OH⁷⁺ at a bond length of 0.28: a lower bound from the local energy of a Jastrow function, built term by term from a shortlist

Two electrons move around these fixed nuclei, with positions (x, y, z) in bohr:
  1: charge 8 at (0, 0, −0.001)
  2: charge 1 at (0, 0, 0.279)
E is the ground-state energy. In atomic units, without the constant repulsion between the nuclei, H = −∇²/2 + V, where ∇ acts on the coordinates of both electrons, u is the distance between them, and V is 1/u plus the sum over electrons and nuclei of −(charge)/(distance). Write Δ for ∇².
A variational calculation with many Gaussians gives −66.102, a little above E (computed). The task is to prove a lower bound without a basis set.

Terms that are alike share a coefficient, and are written as sums:
  Σ is over all the nuclei
  Σ_A is over nucleus 1
  Σ_B is over nucleus 2
  Σ_K is over the pair (1, 2), 0.28 apart
Inside a sum, a is an electron's distance from the first nucleus and b from the second. So |∇a| = 1 and Δa = 2/a, and c = ∇a·∇b is the cosine of the angle between the directions to the two nuclei. Also r² = x² + y² + z². A term for one electron stands for its sum over both.
Terms for both electrons depend on u and, inside a sum, on the electrons' distances a₁ and a₂ from the nucleus, on Hylleraas's coordinates s = a₁ + a₂ and t = a₁ − a₂, and on the scalar product h of their positions measured from it. In those terms p = a₁a₂, and c is instead h/p, the cosine of the angle between the electrons. Then
  |∇s|² = 2, |∇t|² = 2, |∇u|² = 2, |∇h|² = (s² + t²)/2, ∇s·∇t = 0, ∇s·∇u = s(1 − c)/u, ∇s·∇h = sc, ∇t·∇u = t(1 + c)/u, ∇t·∇h = −tc, ∇u·∇h = −u, Δs = 2s/p, Δt = −2t/p, Δu = 4/u, Δh = 0.
They may also use v = z/√(0.03 + r²), with a subscript for the electron.

The local energy of φ = exp(−S) is
  W = Hφ/φ = V + ΔS/2 − |∇S|²/2.
For any state ψ, integration by parts gives ⟨ψ|H − W|ψ⟩ = ∫|∇ψ − ψ∇φ/φ|²/2 ≥ 0, so E ≥ inf W (Barta's inequality). Here S must be finite inside the region. It may have cusps, but no kink across a surface, which would add a delta function to W. W is concave in the coefficients of S, so optimizing them is a convex problem with one constraint for each configuration, and only a few constraints are active. Adding a multiple of f to S changes W at the rate Δf/2 − ∇S·∇f. It can raise the best bound by at most its coefficient times the sum of these rates, weighted by the active constraints' Lagrange multipliers. Limits are for ε → 0⁺. Where W diverges, the constraint is that its leading coefficient is not negative, and the rates are those of that coefficient. The rates use the printed coefficients. Multipliers and optimized values are only computed. The multipliers add up to 1, apart from those where W diverges, and negligible ones are left out. “Proved” means that W ≥ the bound was verified for all configurations by interval arithmetic on boxes, with 1/r as a coordinate far away, and with each pole bounded through its coefficient. In six dimensions that is costly, so only the last S is proved. To keep it affordable, the optimization holds the coefficient of each pole at a nucleus above 0.096, and that of 1/u above 0.15. The proved bound is rounded down, and the gaps and the final percentage come from the printed energies.

Start with S = α Σ_A(a) + β Σ_B(a), a product of orbitals on all the nuclei. W's poles at the nuclei must not be negative, so α ≥ 8 and β ≥ 1. But far away all the ∇a are parallel, so |∇S|² tends to at least 162, and the best bound is only −81. S needs each cusp only near its own nucleus.

The first new term comes from a scan of logarithms and reciprocals of sums over the nuclei, with constants sized from the charges and the variational calculation. Every candidate in turn is added, with all the coefficients roughly optimized, and one is picked by how much of the gap to the computed E it closes, with a penalty for its length. The other candidates shown are sampled afterwards, favouring those that gain, but leaving out any that beat it or nearly tie.

Round 1. About 70 candidates are tried for a term γf, including these:
  f = ln(Σ(exp(−10a))), for which, with m for the sum, ∇m = Σ((−10 exp(−10a))∇a), Δm = Σ((100 − 20/a) exp(−10a)) and Δf = Δm/m − |∇m|²/m².
  f = ln(5 Σ_A(exp(−4a)) + Σ_B(exp(−4a))).
  f = ln(Σ(exp(−15a))), for which, with m for the sum, ∇m = Σ((−15 exp(−15a))∇a), Δm = Σ((225 − 30/a) exp(−15a)) and Δf = Δm/m − |∇m|²/m².
  f = ln(2 Σ_A(exp(−6a)) + Σ_B(exp(−6a))).
With all the coefficients optimized again:
  f | best γ | bound
  ln(Σ(exp(−10a))) | −0.10 | −70.8
  ln(5 Σ_A(exp(−4a)) + Σ_B(exp(−4a))) | −0.76 | −70.0
  ln(Σ(exp(−15a))) | −0.057 | −71.7
  ln(2 Σ_A(exp(−6a)) + Σ_B(exp(−6a))) | −0.25 | −70.2
Keep ln(5 Σ_A(exp(−4a)) + Σ_B(exp(−4a))), so that S = α Σ_A(a) + β Σ_B(a) + γ ln(5 Σ_A(exp(−4a)) + Σ_B(exp(−4a))).
Refined further, the optimum has γ ≈ −0.76, β ≈ −0.0594 and α ≈ 5.24, and before rounding gives inf W ≈ −70 (computed), which leaves a gap of 3.9 to the computed E.
At the optimum, the active constraints are:
  (1) electron 1 at (−0.06, 0.05, 0.08), 0.11 from nucleus 1; electron 2 at (0.6/ε, 0, −0.8/ε), far away: multiplier 1
  (2) electron 1 at (ε, 0, −0.001), on nucleus 1; electron 2 at (3.6, 0, 2), 4.0 from nucleus 2; u ≈ 4.1: εW → α − 3.75γ − 8 (to three digits), multiplier 7.5
  (3) electron 1 at (ε, 0, 0.279), on nucleus 2; electron 2 at (1/ε, 0, 0.3/ε), far away: εW → β − 1.52γ − 1 (to three digits), multiplier 0.59

Later terms often gain nothing until others are there, so a larger search, which is not shown, first makes a shortlist. From about 220 simple terms, sized in the same way, it adds many to S, picking each to reduce the mean square of W's shortfall below a goal near the computed E. It then drops the least useful of them until nine are left, and repeats the adding and dropping twice more.
The later rounds go back to the S of round 1, and only decide in what order to add these terms, and when to stop. Each optimizes roughly with every unused one, then fully with the three that look best, and keeps the best of those. Their pairs are tried too, and the best pair is kept instead if it does clearly better and none of the three gains much alone. Only then are the pairs shown, without near-ties. A few other terms are drawn at random for comparison. They are never kept, and are left out if they nearly tie with the best of the three, or beat it.

Round 2. The shortlist has nine candidates for a term δf, and these look best:
  f = Σ_A(a²/(0.2 + a)), Δf = Σ_A(6/(0.2 + a) − 6a/(0.2 + a)² + 2a²/(0.2 + a)³).
  f = Σ_K(1/(a + b)), Δf = Σ_K(−2/(a(a + b)²) − 2/(b(a + b)²) + 4(1 + c)/(a + b)³).
  f = Σ_K(1/(0.005 + ab)), Δf = Σ_K(−2a/(b(0.005 + ab)²) − 2b/(a(0.005 + ab)²) − 2c/(0.005 + ab)² + 2a²/(0.005 + ab)³ + 2b²/(0.005 + ab)³ + 4abc/(0.005 + ab)³).
Others, for comparison:
  f = Σ_K(ab/(0.05 + a + b)), Δf = Σ_K(2a/(b(0.05 + a + b)) + 2b/(a(0.05 + a + b)) + 2c/(0.05 + a + b) − 2a(2 + c)/(0.05 + a + b)² − 2b(2 + c)/(0.05 + a + b)² + 4ab(1 + c)/(0.05 + a + b)³).
  f = Σ(u/(0.2 + s)), Δf = Σ(4/(u(0.2 + s)) − 2s(1 − c)/(u(0.2 + s)²) − 2su/(p(0.2 + s)²) + 4u/(0.2 + s)³).
  f = Σ_B(t²/((0.5 + s)²(0.5 + u))).
With all the coefficients optimized again:
  f | rates at (1), (2), (3) | weighted sum | best δ | bound
  Σ_A(a²/(0.2 + a)) | −6.3, 0, 0 | −6.3 | −0.37 | −68.8
  Σ_K(1/(a + b)) | −49, −13, −13 | −150 | −0.010 | −69.2
  Σ_K(1/(0.005 + ab)) | 760, −11000, −11000 | −88000 | −0.0000088 | −69.4
  Σ_K(ab/(0.05 + a + b)) | −4.6, 0.85, 0.85 | 2.3 | 0.30 | −69.6
  Σ(u/(0.2 + s)) | 0, −0.22, 0 | −1.7 | no gain (meaning under about 1% of what is left to gain)
  Σ_B(t²/((0.5 + s)²(0.5 + u))) | 0, 0, 0 | 0 | no gain
Keep Σ_A(a²/(0.2 + a)), so that S = α Σ_A(a) + β Σ_B(a) + γ ln(5 Σ_A(exp(−4a)) + Σ_B(exp(−4a))) + δ Σ_A(a²/(0.2 + a)).
Refined further, the optimum has δ ≈ −0.368, γ ≈ −0.72, β ≈ 0.00115 and α ≈ 5.47, and before rounding gives inf W ≈ −68.83 (computed), which leaves a gap of 2.7.
At the optimum, the active constraints are:
  (1) electron 1 at (0.074, 0, 0.011), 0.075 from nucleus 1; electron 2 at (−0.364, 0, 0.103), 0.38 from nucleus 1; u ≈ 0.45: multiplier 1
  (2) electron 1 at (ε, 0, 0.279), on nucleus 2; electron 2 at (0.14, 0, −0.02), 0.14 from nucleus 1; u ≈ 0.33: εW → β − 1.52γ − 1 (to three digits), multiplier 0.97

Round 3. The shortlist has eight candidates for a term ηf, and these look best:
  f = u/(0.2 + u), Δf = 4/(u(0.2 + u)) − 8/(0.2 + u)² + 4u/(0.2 + u)³.
  f = Σ(u²/(0.2 + s + u)²), Δf = Σ(12/(0.2 + s + u)² − 8s(1 − c)/(0.2 + s + u)³ − 24u/(0.2 + s + u)³ − 4su²/(p(0.2 + s + u)³) + 12su(1 − c)/(0.2 + s + u)⁴ + 24u²/(0.2 + s + u)⁴).
  f = u/(0.5 + u), Δf = 4/(u(0.5 + u)) − 8/(0.5 + u)² + 4u/(0.5 + u)³.
Others, for comparison:
  f = Σ_B(√(0.02 + a²)), Δf = Σ_B(3/√(0.02 + a²) − a²/((0.02 + a²)√(0.02 + a²))).
  f = Σ_K((a − b)⁴), Δf = Σ_K(8(a − b)³/a − 8(a − b)³/b + 24(1 − c)(a − b)²).
  f = Σ_A(√(0.005 + a²)), Δf = Σ_A(3/√(0.005 + a²) − a²/((0.005 + a²)√(0.005 + a²))).
With all the coefficients optimized again:
  f | rates at (1), (2) | weighted sum | best η | bound
  u/(0.2 + u) | −6.7, 0 | −6.7 | −0.085 | −68.27
  Σ(u²/(0.2 + s + u)²) | −8.8, −0.34 | −9.1 | −0.073 | −68.44
  u/(0.5 + u) | −7.3, 0 | −7.3 | −0.13 | −68.24
  Σ_B(√(0.02 + a²)) | −0.74, 0 | −0.74 | −0.060 | −68.81
  Σ_K((a − b)⁴) | 0.35, −0.088 | 0.26 | 0.42 | −68.74
  Σ_A(√(0.005 + a²)) | 1.1, 0 | 1.1 | 0.14 | −68.71
Keep u/(0.5 + u), so that S = α Σ_A(a) + β Σ_B(a) + γ ln(5 Σ_A(exp(−4a)) + Σ_B(exp(−4a))) + δ Σ_A(a²/(0.2 + a)) + ηu/(0.5 + u).
Refined further, the optimum has η ≈ −0.127, δ ≈ −0.747, γ ≈ −0.707, β ≈ 0.0207 and α ≈ 5.73, and before rounding gives inf W ≈ −68.24 (computed), which leaves a gap of 2.1.
At the optimum, the active constraints are:
  (1) electron 1 at (0.071, 0, 0.013), 0.072 from nucleus 1; electron 2 at (0.46, 0, 0.161), 0.47 from nucleus 2; u ≈ 0.42: multiplier 0.84
  (2) electron 1 at (0.12, 0, 0.01), 0.12 from nucleus 1; electron 2 at (−0.12, 0, 0.01), 0.12 from nucleus 1; u ≈ 0.24: multiplier 0.16
  (3) electron 1 at (ε, 0, 0.279), on nucleus 2; electron 2 at (0.02, 0, 0.08), 0.083 from nucleus 1; u ≈ 0.20: εW → β − 1.52γ − 1 (to three digits), multiplier 1

Round 4. The shortlist has seven candidates for a term ζf, and these look best:
  f = Σ_A(t²/(0.2 + u)), Δf = Σ_A(4/(0.2 + u) − 4t²/(p(0.2 + u)) − 4t²(2 + c)/(u(0.2 + u)²) + 4t²/(0.2 + u)³).
  f = Σ_A(ln(0.2 + s)), Δf = Σ_A(2s/(p(0.2 + s)) − 2/(0.2 + s)²).
  f = Σ(u²/(0.2 + s + u)²).
Others, for comparison:
  f = Σ(h/(0.2 + s)³), Δf = Σ(−6hs/(p(0.2 + s)⁴) − 6sc/(0.2 + s)⁴ + 24h/(0.2 + s)⁵).
  f = Σ(t²/(0.2 + s)²), Δf = Σ(4/(0.2 + s)² − 4t²/(p(0.2 + s)²) − 4st²/(p(0.2 + s)³) + 12t²/(0.2 + s)⁴).
  f = Σ(h/(1 + s)³), Δf = Σ(−6hs/(p(1 + s)⁴) − 6sc/(1 + s)⁴ + 24h/(1 + s)⁵).
  f = Σ_A(1/((0.02 + a₁²)(0.02 + a₂²))).
With all the coefficients optimized again:
  f | rates at (1), (2), (3) | weighted sum | best ζ | bound
  Σ_A(t²/(0.2 + u)) | −17, 4.5, 0 | −14 | −0.11 | −67.47
  Σ_A(ln(0.2 + s)) | −1.6, −3.0, 0 | −1.8 | −0.065 | −68.12
  Σ(u²/(0.2 + s + u)²) | 4.2, −9.0, −0.37 | 1.7 | 0.075 | −68.12
  Σ(h/(0.2 + s)³) | −17, 34, 0 | −8.8 | −0.020 | −68.08
  Σ(t²/(0.2 + s)²) | −11, 13, −3.8 | −11 | −0.024 | −68.12
  Σ(h/(1 + s)³) | −2.1, 1.6, 0 | −1.5 | −0.20 | −68.04
  Σ_A(1/((0.02 + a₁²)(0.02 + a₂²))) | −1200, 28000, 0 | 3500 | 0.0000077 | −68.22
Keep Σ_A(t²/(0.2 + u)), so that S = α Σ_A(a) + β Σ_B(a) + γ ln(5 Σ_A(exp(−4a)) + Σ_B(exp(−4a))) + δ Σ_A(a²/(0.2 + a)) + ηu/(0.5 + u) + ζ Σ_A(t²/(0.2 + u)).
Refined further, the optimum has ζ ≈ −0.114, η ≈ −0.198, δ ≈ −0.409, γ ≈ −0.705, β ≈ 0.0243 and α ≈ 5.45, and before rounding gives inf W ≈ −67.47 (computed), which leaves a gap of 1.4.
At the optimum, the active constraints are:
  (1) electron 1 at (−0.11, 0, 0.01), 0.11 from nucleus 1; electron 2 at (1/ε, 0, −0.1/ε), far away: multiplier 0.51
  (2) electron 1 at (−0.096, 0, 0.017), 0.098 from nucleus 1; electron 2 at (0.096, 0, 0.017), 0.098 from nucleus 1; u ≈ 0.19: multiplier 0.36
  (3) electron 1 at (0.05, 0, 0.01), 0.051 from nucleus 1; electron 2 at (0.15, 0, 0.05), 0.16 from nucleus 1; u ≈ 0.11: multiplier 0.13
  (4) electron 1 at (ε, 0, 0.279), on nucleus 2; electron 2 at (0.02, 0, 0.08), 0.083 from nucleus 1; u ≈ 0.20: εW → β − 1.52γ − 1 (to three digits), multiplier 1.2
  (5) electron 1 at (ε², 0, −0.001), on nucleus 1; electron 2 at (ε, 0, −0.001 − 0.3ε), on nucleus 1; u → 0: ε²W → α − 3.75γ − 8 (to three digits), multiplier 0.31

Round 5. The shortlist has six candidates for a term κf, and these look best:
  f = Σ_B(h/(1 + s)), Δf = Σ_B(−2hs/(p(1 + s)²) − 2sc/(1 + s)² + 4h/(1 + s)³).
  f = Σ_K(1/(0.005 + ab)).
  f = Σ_A(ln(0.2 + s)).
Others, for comparison:
  f = (v₁ − v₂)²/(0.5 + u).
  f = z²/√(1/200 + r²), Δf = −7z²/((1/200 + r²)√(1/200 + r²)) + 3r²z²/((1/200 + r²)²√(1/200 + r²)) + 2/√(1/200 + r²).
  f = Σ_B(u²/(0.3 + s)), Δf = Σ_B(12/(0.3 + s) − 4s(1 − c)/(0.3 + s)² − 2su²/(p(0.3 + s)²) + 4u²/(0.3 + s)³).
With all the coefficients optimized again:
  f | rates at (1), (2), (3), (4), (5) | weighted sum | best κ | bound
  Σ_B(h/(1 + s)) | 8.2, 1.1, −0.75, 0, 0 | 4.5 | 0.16 | −67.04
  Σ_K(1/(0.005 + ab)) | 1800, 3600, 3200, −11000, −11000 | −14000 | −0.0000073 | −67.38
  Σ_A(ln(0.2 + s)) | 0, 6.8, 19, 0, 5.0 | 6.5 | 0.078 | −67.05
  (v₁ − v₂)²/(0.5 + u) | 0, 72, 75, 0, 0 | 36 | 0.0011 | −67.43
  z²/√(1/200 + r²) | 7.4, 15, 15, 0, 0 | 11 | 0.0087 | −67.39
  Σ_B(u²/(0.3 + s)) | −25, −0.22, 7.1, −0.16, 0 | −12 | −0.058 | −67.08
Keep Σ_B(h/(1 + s)), so that S = α Σ_A(a) + β Σ_B(a) + γ ln(5 Σ_A(exp(−4a)) + Σ_B(exp(−4a))) + δ Σ_A(a²/(0.2 + a)) + ηu/(0.5 + u) + ζ Σ_A(t²/(0.2 + u)) + κ Σ_B(h/(1 + s)).
Refined further, the optimum has κ ≈ 0.162, ζ ≈ −0.152, η ≈ −0.204, δ ≈ −0.308, γ ≈ −0.713, β ≈ 0.0115 and α ≈ 5.42, and before rounding gives inf W ≈ −67.04 (computed), which leaves a gap of 0.94.
At the optimum, the active constraints are:
  (1) electron 1 at (−0.086, 0.092, 0.013), 0.13 from nucleus 1; electron 2 at (0.126, 0, 0.013), 0.13 from nucleus 1; u ≈ 0.23: multiplier 0.46
  (2) electron 1 at (0.073, 0, −0.015), 0.074 from nucleus 1; electron 2 at (0.183, 0, 0.063), 0.19 from nucleus 1; u ≈ 0.13: multiplier 0.27
  (3) electron 1 at (0.14, 0, 0.04), 0.15 from nucleus 1; electron 2 at (−0.3, 0, −2.5), 2.5 from nucleus 1; u ≈ 2.6: multiplier 0.22
  (4) electron 1 at (0.16, 0, 0.05), 0.17 from nucleus 1; electron 2 at (1/ε, 0, 0.3/ε), far away: multiplier 0.05
  (5) electron 1 at (ε, 0, 0.279), on nucleus 2; electron 2 at (1/ε, 0, −0.3/ε), far away: εW → β − 1.52γ − 1 (to three digits), multiplier 1
  (6) electron 1 at (ε², 0, −0.001), on nucleus 1; electron 2 at (ε, 0, −0.001 − 0.2ε), on nucleus 1; u → 0: ε²W → α − 3.75γ − 8 (to three digits), multiplier 1.5

Round 6. The shortlist has five candidates for a term νf, and these look best:
  f = Σ_A(ln(0.2 + s)).
  f = Σ_K(1/(a + b)).
  f = Σ_K(1/(0.005 + ab)).
Others, for comparison:
  f = ln(Σ(1/(0.1 + a))), for which, with m for the sum, ∇m = Σ((−1/(0.1 + a)²)∇a), Δm = Σ(2/(0.1 + a)³ − 2/(a(0.1 + a)²)) and Δf = Δm/m − |∇m|²/m².
  f = Σ_A(ln(0.02 + a²)), Δf = Σ_A(6/(0.02 + a²) − 4a²/(0.02 + a²)²).
With all the coefficients optimized again:
  f | rates at (1), (2), (3), (4), (5), (6) | weighted sum | best ν | bound
  Σ_A(ln(0.2 + s)) | −4.1, 1.5, −3.2, 0, 0, 5.0 | 5.3 | 0.073 | −66.77
  Σ_K(1/(a + b)) | 62, 52, 33, 36, −13, −13 | 19 | 0.0031 | −66.99
  Σ_K(1/(0.005 + ab)) | 2800, 3800, 1200, 1000, −11000, −11000 | −25000 | −0.000012 | −66.87
  ln(Σ(1/(0.1 + a))) | 17, 5.0, 13, 11, −7.9, −7.9 | −7.2 | −0.010 | −66.97
  Σ_A(ln(0.02 + a²)) | 8.5, 31, −16, −19, 0, 0 | 7.8 | 0.0026 | −67.03
Keep Σ_A(ln(0.2 + s)), so that S = α Σ_A(a) + β Σ_B(a) + γ ln(5 Σ_A(exp(−4a)) + Σ_B(exp(−4a))) + δ Σ_A(a²/(0.2 + a)) + ηu/(0.5 + u) + ζ Σ_A(t²/(0.2 + u)) + κ Σ_B(h/(1 + s)) + ν Σ_A(ln(0.2 + s)).
Refined further, the optimum has ν ≈ 0.0732, κ ≈ 0.152, ζ ≈ −0.183, η ≈ −0.213, δ ≈ 0.0458, γ ≈ −0.711, β ≈ 0.0149 and α ≈ 5.06, and before rounding gives inf W ≈ −66.77 (computed), which leaves a gap of 0.67.
At the optimum, the active constraints with the largest multipliers, apart from those where W diverges, are:
  (1) electron 1 at (0.005, 0.121, −0.001), 0.12 from nucleus 1; electron 2 at (0.239, 0, 0.062), 0.25 from nucleus 1; u ≈ 0.27: multiplier 0.47
  (2) electron 1 at (−0.09, 0.14, 0.02), 0.17 from nucleus 1; electron 2 at (0.17, 0, 0.02), 0.17 from nucleus 1; u ≈ 0.30: multiplier 0.28
  (3) electron 1 at (0.07, 0, −0.02), 0.073 from nucleus 1; electron 2 at (0.18, 0, 0.06), 0.19 from nucleus 1; u ≈ 0.14: multiplier 0.25

Round 7. The shortlist has four candidates for a term τf, and these look best:
  f = Σ_K(1/(a + b)).
  f = Σ(u²/(0.2 + s + u)²).
  f = Σ_K(1/(0.005 + ab)).
Others, for comparison:
  f = Σ_K((a − b)²), Δf = Σ_K(12 − 4a/b − 4b/a − 4c).
  f = Σ_B(h/(0.3 + s)), Δf = Σ_B(−2hs/(p(0.3 + s)²) − 2sc/(0.3 + s)² + 4h/(0.3 + s)³).
  f = Σ(u/(0.3 + s)), Δf = Σ(4/(u(0.3 + s)) − 2s(1 − c)/(u(0.3 + s)²) − 2su/(p(0.3 + s)²) + 4u/(0.3 + s)³).
  f = Σ(t²u/(1 + s)²), Δf = Σ(4t²(2 + c)/(u(1 + s)²) + 4u/(1 + s)² − 4t²u/(p(1 + s)²) + 4st²(c − 1)/(u(1 + s)³) − 4st²u/(p(1 + s)³) + 12t²u/(1 + s)⁴).
With all the coefficients optimized again:
  f | best τ | bound
  Σ_K(1/(a + b)) | 0.0034 | −66.70
  Σ(u²/(0.2 + s + u)²) | no gain
  Σ_K(1/(0.005 + ab)) | −0.0000082 | −66.62
  Σ_K((a − b)²) | 0.077 | −66.76
  Σ_B(h/(0.3 + s)) | −0.12 | −66.76
  Σ(u/(0.3 + s)) | no gain
  Σ(t²u/(1 + s)²) | no gain
Keep Σ_K(1/(0.005 + ab)), so that S = α Σ_A(a) + β Σ_B(a) + γ ln(5 Σ_A(exp(−4a)) + Σ_B(exp(−4a))) + δ Σ_A(a²/(0.2 + a)) + ηu/(0.5 + u) + ζ Σ_A(t²/(0.2 + u)) + κ Σ_B(h/(1 + s)) + ν Σ_A(ln(0.2 + s)) + τ Σ_K(1/(0.005 + ab)).
Refined further, the optimum has τ ≈ −0.00000829, ν ≈ 0.0826, κ ≈ 0.212, ζ ≈ −0.204, η ≈ −0.201, δ ≈ 0.194, γ ≈ −0.668, β ≈ 0.00778 and α ≈ 5.09, and before rounding gives inf W ≈ −66.62 (computed), which leaves a gap of 0.52.
At the optimum, the active constraints are:
  (1) electron 1 at (−0.001, 0.134, 0.016), 0.14 from nucleus 1; electron 2 at (0.22, 0, 0.078), 0.23 from nucleus 1; u ≈ 0.27: multiplier 0.77
  (2) electron 1 at (0.031, 0, −0.014), 0.034 from nucleus 1; electron 2 at (0.13, 0, −0.018), 0.13 from nucleus 1; u ≈ 0.099: multiplier 0.16
  (3) electron 1 at (0.01, 0, 0.36), 0.082 from nucleus 2; electron 2 at (0.15, 0, 0.01), 0.15 from nucleus 1; u ≈ 0.38: multiplier 0.04
  (4) electron 1 at (0, 0, 0.34), 0.061 from nucleus 2; electron 2 at (1.8, 0, 1), 1.9 from nucleus 2; u ≈ 1.9: multiplier 0.03
  (5) electron 1 at (ε, 0, −0.001), on nucleus 1; electron 2 at (0.7/ε, 0, 0.7/ε), far away: εW → α − 3.75γ − 2ζ − 11200τ − 8 (to three digits), multiplier 0.16

Round 8. The shortlist has three candidates for a term ξf:
  f = Σ(u²/(0.2 + s + u)²).
  f = Σ_K(1/(a + b)).
  f = u/(0.2 + u).
Others, for comparison:
  f = Σ(h²/(1 + s)⁴), Δf = Σ((s² + t²)/(1 + s)⁴ − 8h²s/(p(1 + s)⁵) − 16hsc/(1 + s)⁵ + 40h²/(1 + s)⁶).
  f = Σ(u/(0.3 + s)).
  f = Σ_A(h/(1 + s)), Δf = Σ_A(−2hs/(p(1 + s)²) − 2sc/(1 + s)² + 4h/(1 + s)³).
With all the coefficients optimized again:
  f | rates at (1), (2), (3), (4), (5) | weighted sum | best ξ | bound
  Σ(u²/(0.2 + s + u)²) | −1.6, 20, −4.5, 0.10, 0 | 1.8 | 0.017 | −66.59
  Σ_K(1/(a + b)) | 67, −71, 86, 46, −13 | 43 | 0.0030 | −66.52
  u/(0.2 + u) | −6.5, 31, −4.7, −0.21, 0 | −0.24 | no gain
  Σ(h²/(1 + s)⁴) | 0.049, −0.064, 0.025, 0.030, 0 | 0.029 | 1.9 | −66.58
  Σ(u/(0.3 + s)) | −6.4, 58, −13, 0.28, 0 | 3.8 | 0.0053 | −66.60
  Σ_A(h/(1 + s)) | −0.098, −1.3, −0.26, −2.5, 0 | −0.37 | −0.16 | −66.58
Keep Σ_K(1/(a + b)), so that S = α Σ_A(a) + β Σ_B(a) + γ ln(5 Σ_A(exp(−4a)) + Σ_B(exp(−4a))) + δ Σ_A(a²/(0.2 + a)) + ηu/(0.5 + u) + ζ Σ_A(t²/(0.2 + u)) + κ Σ_B(h/(1 + s)) + ν Σ_A(ln(0.2 + s)) + τ Σ_K(1/(0.005 + ab)) + ξ Σ_K(1/(a + b)).
Refined further, the optimum has ξ ≈ 0.00302, τ ≈ −0.0000131, ν ≈ 0.104, κ ≈ 0.204, ζ ≈ −0.218, η ≈ −0.204, δ ≈ 0.205, γ ≈ −0.65, β ≈ 0.0384 and α ≈ 5.11, and before rounding gives inf W ≈ −66.52 (computed), which leaves a gap of 0.42.
At the optimum, the active constraints with the largest multipliers, apart from those where W diverges, are:
  (1) electron 1 at (0.004, 0.135, −0.031), 0.14 from nucleus 1; electron 2 at (0.241, 0, 0.046), 0.25 from nucleus 1; u ≈ 0.28: multiplier 0.766
  (2) electron 1 at (0.031, 0, 0.014), 0.034 from nucleus 1; electron 2 at (0.124, 0, 0.052), 0.13 from nucleus 1; u ≈ 0.10: multiplier 0.11
  (3) electron 1 at (0.004, 0, 0.323), 0.044 from nucleus 2; electron 2 at (0.153, 0, −0.012), 0.15 from nucleus 1; u ≈ 0.37: multiplier 0.05
  (4) electron 1 at (0, 0, 0.03), 0.031 from nucleus 1; electron 2 at (0, 0, 0.11), 0.11 from nucleus 1; u ≈ 0.080: multiplier 0.05

Round 9. The shortlist has two candidates for a term θf:
  f = u/(0.2 + u).
  f = Σ(u²/(0.2 + s + u)²).
Others, for comparison:
  f = Σ(t²/(0.3 + s)²), Δf = Σ(4/(0.3 + s)² − 4t²/(p(0.3 + s)²) − 4st²/(p(0.3 + s)³) + 12t²/(0.3 + s)⁴).
  f = Σ(u/(0.2 + s)).
With all the coefficients optimized again:
  f | best θ | bound
  u/(0.2 + u) | no gain
  Σ(u²/(0.2 + s + u)²) | 0.018 | −66.49
  Σ(t²/(0.3 + s)²) | 0.0059 | −66.51
  Σ(u/(0.2 + s)) | 0.0049 | −66.50
One pair, as θf + ωg:
  f | g | best θ, ω | bound
  Σ(u²/(0.2 + s + u)²) | u/(0.2 + u) | 0.080, 0.053 | −66.42
Keep Σ(u²/(0.2 + s + u)²) and u/(0.2 + u), so that S = α Σ_A(a) + β Σ_B(a) + γ ln(5 Σ_A(exp(−4a)) + Σ_B(exp(−4a))) + δ Σ_A(a²/(0.2 + a)) + ηu/(0.5 + u) + ζ Σ_A(t²/(0.2 + u)) + κ Σ_B(h/(1 + s)) + ν Σ_A(ln(0.2 + s)) + τ Σ_K(1/(0.005 + ab)) + ξ Σ_K(1/(a + b)) + θ Σ(u²/(0.2 + s + u)²) + ωu/(0.2 + u).
Refined further, the optimum has ω ≈ 0.052, θ ≈ 0.0788, ξ ≈ 0.00277, τ ≈ −0.0000117, ν ≈ 0.101, κ ≈ 0.231, ζ ≈ −0.23, η ≈ −0.342, δ ≈ 0.228, γ ≈ −0.669, β ≈ 0.0317 and α ≈ 5.04, and before rounding gives inf W ≈ −66.42 (computed), which leaves a gap of 0.32.

With the coefficients rounded one at a time, optimizing the rest again, and with room left for the interval arithmetic,
  S = 5.041 Σ_A(a) + 0.033 Σ_B(a) − 0.67 ln(5 Σ_A(exp(−4a)) + Σ_B(exp(−4a))) + 0.22 Σ_A(a²/(0.2 + a)) − 0.337u/(0.5 + u) − 0.23 Σ_A(t²/(0.2 + u)) + 0.23 Σ_B(h/(1 + s)) + 0.1 Σ_A(ln(0.2 + s)) − 0.000012 Σ_K(1/(0.005 + ab)) + 0.0028 Σ_K(1/(a + b)) + 0.076 Σ(u²/(0.2 + s + u)²) + 0.05u/(0.2 + u)
is proved to give E ≥ −66.45. Without the electrons' repulsion the energy would be −71.00 (computed), so the bound recovers about 93% of what the repulsion adds.